SU(4) electrons at fillings 1/2, 3/5 and 5/3 of the lowest Landau level, with Rytova–Keldysh screening

Electrons with four degenerate flavours on the infinite plane are confined to the lowest Landau level, with ν particles per flux quantum. Lengths are in magnetic lengths ℓ, and energies in e²/ℓ. The sheet is polarizable, with screening length 6. The pair potential is v(r) = ∫₀^∞ exp(−z) dz/√(r² + 36z²), with transform v̂(k) = 2π/(k(1 + 6k)). We bound ε, the least interaction energy per particle less the uniform mean field, over all flavour states, in this projected model.

Bounds are rounded outwards: lower ones and their terms down, and upper ones (the trial states' energies) up. Gaps and percentages come from the printed numbers.

The guiding centres Rⱼ have a structure factor s = ⟨|Σⱼ exp(ik·Rⱼ)|²⟩/N ≥ 0, averaged over angles and without the mean density's peak. Write x = k² and [f] = ∫s f exp(−x/2) dx. A particle has on average aₘ = 2ν − 2(−1)ᵐ + [Lₘ] ≥ 0 partners of relative angular momentum m, with Laguerre's Lₘ(x). Swapping a pair's flavours gives −(−1)ᵐ, so the SU(4) generators' structure factor, also nonnegative, has moments [Lₘ]′ = 15/2 − (5/4)aₘ for even m and −15/2 + (3/4)aₘ for odd m. With U = v̂/(4π), ε = ε₀ + [U]/2, where ε₀ = −½∫U exp(−x/2) dx = −0.168692, rounded down. Since s ≥ 0, any W ≤ U has [W] ≤ [U], and any Y ≥ 0 has [Y] ≥ 0. A certificate is a W whose moment the constraints bound from below. Interval arithmetic proves each inequality for all x > 0.

ν = 1/2.
W = 0.033L₀ + 0.0046L₁ = 0.0376 − 0.0046x ≤ U

x | 0.5 | 1 | 2 | 4 | 7 | 10 | 15
U | 0.1349 | 0.0714 | 0.0373 | 0.0192 | 0.0112 | 0.0079 | 0.0053
W | 0.0353 | 0.0330 | 0.0284 | 0.0192 | 0.0054 | −0.0084 | −0.0314

So [W] = 0.0568 − 0.0752ν + 0.033a₀ + 0.0046a₁, and ε ≥ −0.16870 + 0.00960 = −0.15910.

ν = 3/5.
W = 0.0275L₀ + 0.003L₁ = 0.0305 − 0.003x ≤ U

x | 0.5 | 1 | 2 | 5 | 7 | 10 | 15
U | 0.1349 | 0.0714 | 0.0373 | 0.0155 | 0.0112 | 0.0079 | 0.0053
W | 0.0290 | 0.0275 | 0.0245 | 0.0155 | 0.0095 | 0.0005 | −0.0145

So [W] = 0.049 − 0.061ν + 0.0275a₀ + 0.003a₁, and ε ≥ −0.16870 + 0.00620 = −0.16250.

ν = 5/3. No short certificate was found that gains much.

Upper bounds come from Hartree–Fock states with full flavours and one partly filled. Uniform occupation f of a flavour gives its particles fε₀.

State | ν = 1/2 | ν = 3/5 | ν = 5/3
uniform occupation | −0.0843 | −0.1012 | −0.1461
stripes | −0.1413 (period 4.4) | −0.1464 (period 4.5) | −0.1610 (period 4.7)
triangular Wigner crystal | −0.1451 | −0.1509 (of holes) | −0.1628 (of holes)
triangular crystal of 2-particle bubbles | −0.1439 | −0.1481 (of holes) | −0.1613 (of holes)

Optimized lower bounds follow, first from the pair constraints up to a given m, and last with one group of them left out.

Constraints | ν = 1/2 | ν = 3/5 | ν = 5/3 | Time
s ≥ 0 alone | −0.1687 | −0.1687 | −0.1687 | –
m ≤ 1 | −0.1591 | −0.1625 | −0.1687 | 0.05 s
m ≤ 3 | −0.1591 | −0.1625 | −0.1687 | 0.05 s
m ≤ 5 | −0.1591 | −0.1625 | −0.1687 | 0.06 s
m ≤ 7 | −0.1591 | −0.1624 | −0.1687 | 0.09 s
m ≤ 11 | −0.1590 | −0.1624 | −0.1687 | 0.1 s
m ≤ 15 | −0.1590 | −0.1624 | −0.1687 | 0.2 s
m ≤ 19 | −0.1590 | −0.1624 | −0.1687 | 0.2 s
m ≤ 18 without aₘ ≥ 0 | −0.1687 | −0.1687 | −0.1687 | –
m ≤ 19 without the flavour channel | −0.1590 | −0.1624 | −0.1687 | –

With gaps relative to the best trial energy:
At ν = 1/2, −0.1590 ≤ ε ≤ −0.1451 (9.6%); at maximal polarization, the pair constraints of the one partly filled flavour give ε ≥ −0.1584.
At ν = 3/5, −0.1624 ≤ ε ≤ −0.1509 (7.6%); at maximal polarization, the pair constraints of the one partly filled flavour give ε ≥ −0.1587.
At ν = 5/3, −0.1687 ≤ ε ≤ −0.1628 (3.6%); at maximal polarization, the pair constraints of the one partly filled flavour give ε ≥ −0.1649.

The first amplitudes at the relaxations' optima are uncertified, and 0 means under 0.0005. They're left out for ν = 5/3.

m | 0 | 1 | 2 | 3 | 4 | 5 | 6 | 7
pseudopotential Vₘ | 0.290 | 0.223 | 0.193 | 0.174 | 0.160 | 0.150 | 0.142 | 0.135
ν = 1/2: aₘ with pair constraints | 0 | 0 | 0.20 | 4.67 | 1.08 | 0 | 0 | 0
in the best trial state | 0 | 1.18 | 0 | 2.57 | 0 | 1.99 | 0 | 1.50
ν = 3/5: aₘ with pair constraints | 0 | 0 | 2.41 | 3.68 | 0 | 0 | 0 | 0
in the best trial state | 0 | 1.72 | 0 | 2.67 | 0 | 2.74 | 0 | 2.19